Quantum Max Cut on a graph with 6 vertices and 9 edges

On 6 qubits, hᵢⱼ = (1 − SWAPᵢⱼ)/2 projects on a singlet. Bound the top eigenvalue λ of Σ hᵢⱼ over the 9 edges 1–2, 1–6, 2–3, 2–5, 3–4, 3–5, 3–6, 4–5, 5–6.

Bounds are rounded outwards (lower ones down, upper ones up). Percentages come from the printed bounds, and the share of λ that the matching achieves is rounded down.

Any state's score bounds λ from below. A maximum cut, {1,3,5} | {2,4,6}, misses 3–5, and scores 8/2 as a product state. Singlets on the matching 1–6, 2–5, 3–4 leave 1/4 on the other edges, and score 3 + 6/4 = 4.5.

From above, a star of d edges has Σh ≤ (d+1)/2, so the positive parts of 2⟨h⟩ − 1 form a fractional matching. Its dual, yᵢ + yⱼ ≥ 1 with y = 1/2 on every vertex, gives λ ≤ (9 + 3)/2 = 6.

Squares of Hermitian operators are nonnegative, and expand by h² = h and {hᵢⱼ, hᵢₖ} = (hᵢⱼ + hᵢₖ − hⱼₖ)/2. Images are under the 4 symmetries generated by (3 5) and (2 6).
  (9 − 5h₁₂ − 4(h₂₃ + h₂₅))² = 81 − 45h₁₂ − 38(h₂₃ + h₂₅) − 10(h₁₃ + h₁₅) − 8h₃₅, weight 6, 2 images
  (2 − (h₂₃ + h₃₄ + h₃₅ + h₃₆))² = 4 − 1.5(h₂₃ + h₃₄ + h₃₅ + h₃₆) − 0.5(h₂₄ + h₂₅ + h₂₆ + h₄₅ + h₄₆ + h₅₆), weight 21, 2 images
  (3 − 2(h₃₄ + h₃₅ + h₄₅))² = 9 − 6(h₃₄ + h₃₅ + h₄₅), weight 38
The weighted sum is ≥ 0, with constant 2×6×81 + 2×21×4 + 38×9 = 1482. Dropping non-edges, each coefficient of −h should reach 270:
  1–2, 1–6: 6×45 = 270
  2–3, 2–5, 3–6, 5–6: 6×38 + 21×1.5 + 21×0.5 = 270
  3–4, 4–5: 21×1.5 + 21×0.5 + 38×6 = 270
  3–5: 2×6×8 + 2×21×1.5 + 38×6 = 387
So λ ≤ 1482/270 < 5.4889.

Diagonalization certifies 5.41421 ≤ λ ≤ 5.41422. Measured from the lower end, the stars are 11% off and these squares 1.4%. At level k of a hierarchy, a semidefinite program finds the best sum of squares of degree-k polynomials in Paulis or swaps:
  Pauli level 1 (8 moments): λ ≤ 7.5001, 39% off
  swap level 1 (25 moments): λ ≤ 5.41422, <0.001% off
  Pauli level 2 (25 moments): λ ≤ 5.41422, <0.001% off
  swap level 2 (31 moments, 0.1 s): λ ≤ 5.41422, <0.001% off

Total spin 3 scores 0. For each lower total spin S, the top eigenvalue, and its bound from swap level 1 with ⟨hS²⟩ = S(S+1)⟨h⟩ imposed:
  S = 2, irrep [5,1], dimension 6 − 1 = 5: x/2 ≈ 2.781, where x² − 7x + 8 = 0; bound 2.781
  S = 1, irrep [4,2], dimension 15 − 6 = 9: x/2 ≈ 4.571, where x³ − 19x² + 112x − 200 = 0; bound 4.572
  S = 0, irrep [3,3], dimension 20 − 15 = 5: x/2 ≈ 5.414, where x² − 16x + 56 = 0; bound 5.415
Only S = 0 has a bound reaching λ.

By the printed squares alone, the matching achieves 4.5/5.4889 ≥ 81.9% of λ.